Sums of squares for the gap of a 4-state chain with a matrix-product ground state

On an infinite chain with the states |0⟩, |1⟩, |2⟩, |3⟩, Ω has amplitudes ⋯A(s₁)A(s₂)⋯, where
A(0) = [[1,0], [1,0]]
A(1) = [[0,0], [1,1]]
A(2) = [[1,0], [0,1]]
A(3) = [[0,1], [−1,−1]]
In H = Σhᵢ, each h projects 2 adjacent sites on the kernel of their density matrix in Ω. Bound the bulk gap Δ.

All bounds are rounded outwards (lower ones down, upper ones up). The percentage width comes from the printed bounds, as does the percentage after “at least”, which is rounded down.

The entries of A(s₁)A(s₂) give the 2-site states that occur in Ω:
(1,1): |00⟩ + |02⟩ + |20⟩ + |22⟩ + |30⟩ + |31⟩ − |33⟩
(1,2): |03⟩ + |23⟩ + |31⟩ + |32⟩ − |33⟩
(2,1): |00⟩ + |02⟩ + 2|10⟩ + |11⟩ + |12⟩ − |13⟩ + |20⟩ + |21⟩ − |23⟩ − 2|30⟩ − |31⟩ − |32⟩ + |33⟩
(2,2): |03⟩ + |11⟩ + |12⟩ + |21⟩ + |22⟩ − |23⟩ − |31⟩ − |32⟩
They span 4 of 16 dimensions. Products of length 1 span all 2×2 matrices and 2 sites have exactly 4 zero-energy states. So on any longer stretch those differ only by their end indices, and Ω is the infinite chain's only one. The range of h, split into the parts P that it does not mix, is the orthogonal complement, spanned by these vectors:
P₁: |01⟩
P₂: |00⟩ − |02⟩; |00⟩ − |20⟩; |11⟩ − |12⟩; |11⟩ − |21⟩; |23⟩ − |32⟩; |22⟩ + |23⟩ + |33⟩; |00⟩ − |10⟩ + |11⟩ − |22⟩; |00⟩ + |13⟩ + |23⟩ − |31⟩; |11⟩ − |13⟩ − |22⟩ + |30⟩; |11⟩ + |13⟩ + |31⟩ + |33⟩; |00⟩ + |03⟩ − |12⟩ + |13⟩ + |33⟩

The transfer map E(X) = ΣA(s)XA(s)ᵀ is [[2,0,0,1], [1,1,−1,−1], [1,−1,1,−1], [3,2,2,3]] on X₁₁,X₁₂,X₂₁,X₂₂. From (x − 2)(x − 4)(x² − x + 3) = 0 its top eigenvalue is λ = 4, with left eigenvector L = [[4,1], [1,2]] and right R = [[4,−1], [−1,8]]. The next in modulus is 2, so the correlation length is 1.44.

One site has density matrix [[32,9,17,−14], [9,20,17,−13], [17,17,30,−13], [−14,−13,−13,38]]/120. A single mode Σₓe^(ikx)(Oₓ − ⟨O⟩)Ω is orthogonal to Ω, so Δ is at most its energy f/S, where f and S are the Fourier sums over all x of ⟨O₀†HOₓ⟩ and of the connected Cₓ = ⟨O₀†Oₓ⟩. Cₓ and S come from unrounded values. The 9 best distinct bounds from the |s⟩⟨t|, with k the best multiple of π/2 or π/3 for each O:
O | ⟨O⟩ | C₀, C₁, C₂ | f | k | S | Δ ≤
|0⟩⟨0| | 4/15 | 44/225, −1/225, −19/900 | 0.21854 − 0.028811 cos k | π/2 | 676/2775 | 0.898
|0⟩⟨1| | 3/40 | 773/4800, −9/1600, −33/3200 | 789/4120 − 0.05225 cos k | π/3 | 0.1746 | 0.948
|0⟩⟨2| | 17/120 | 0.230, 0.0466, 0.0138 | 559/2060 + 0.02594 cos k | 0 | 0.3547 | 0.839
|0⟩⟨3| | −7/60 | 0.303, −83/7200, −47/28800 | 0.4040 − 0.07991 cos k | 0 | 0.2867 | 1.14
|2⟩⟨0| | 17/120 | 0.247, 0.0466, 0.0138 | 991/2884 + 0.01216 cos k | 0 | 0.3714 | 0.958
|2⟩⟨3| | −13/120 | 0.305, 0.0674, 0.0320 | 0.398 − 0.0178 cos k | 0 | 0.558 | 0.682
|3⟩⟨1| | −13/120 | 0.155, −79/14400, −0.00497 | 235/1236 − 0.05600 cos k | 0 | 0.1453 | 0.924
|3⟩⟨2| | −13/120 | 0.238, 0.0674, 0.0320 | 769/2884 + 0.0171 cos k | 0 | 0.491 | 0.578
|3⟩⟨3| | 19/60 | 779/3600, −23/1800, −19/900 | 0.2642 − (167/2472) cos k | π/2 | 0.2655 | 0.996
Optimizing a plane wave of one tensor B that replaces the A's on 1, 2, 3, 4 sites (12, 48, 192, 768 parameters, 4 s) gives Δ ≤ 0.182, 0.177, 0.177, 0.176 at k = 0.

Lower bounds. Let εₘ be the least nonzero level of m consecutive terms with open ends. Terms more than 1 apart commute, so their products are ≥ 0, and ‖h‖ ≤ 1. Squaring the block and adding its translates, as Knabe did, then gives Δ ≥ (mεₘ − 1)/(m − 1), which no length below makes positive. More flexibly, a semidefinite program makes Σᵢⱼhᵢhⱼ/(m − |i − j|) − γΣhᵢ/m + Y⊗1 − 1⊗Y ≥ 0 on the block, where Y acts on the excited states of m − 1 terms, within each class of strings that they connect. Over all translates Y cancels and only distant products are missing, so H² ≥ γH and Δ ≥ γ.
m | largest matrix | εₘ ≥ | unknowns in Y | γ | seconds
2 | 64 | 0.3927 | 67 | 0.0938 | 0.06
3 | 256 | 0.2972 | 1830 | 0.158 | 5

What mattered at m = 3. Each version of that inequality is limited by a worst block state (uncertified), whose products at distance 0, 1, … add up to about the best γ, in units of its energy. With Y = 0 it has 24, 51, 25% of its energy on successive terms, whereas Y forces equal shares.
version | % of its energy in the leading parts of h | products by distance | γ
Y = 0 | P₂: 78, P₁: 22 | 1.000, −1.057, 0.011 | none
no products beyond distance 1 | P₂: 80, P₁: 20 | 1.000, −0.892 | 0.108
full | P₂: 78, P₁: 22 | 1.000, −0.863, 0.022 | 0.158
The best trial state puts 21, 79% of its energy in P₁, P₂.

So 0.158 ≤ Δ ≤ 0.176, a width of 10% of the upper bound. The level ε₃ exceeds Δ by at least 68%. A ring of 7 sites has gap 0.173 (uncertified).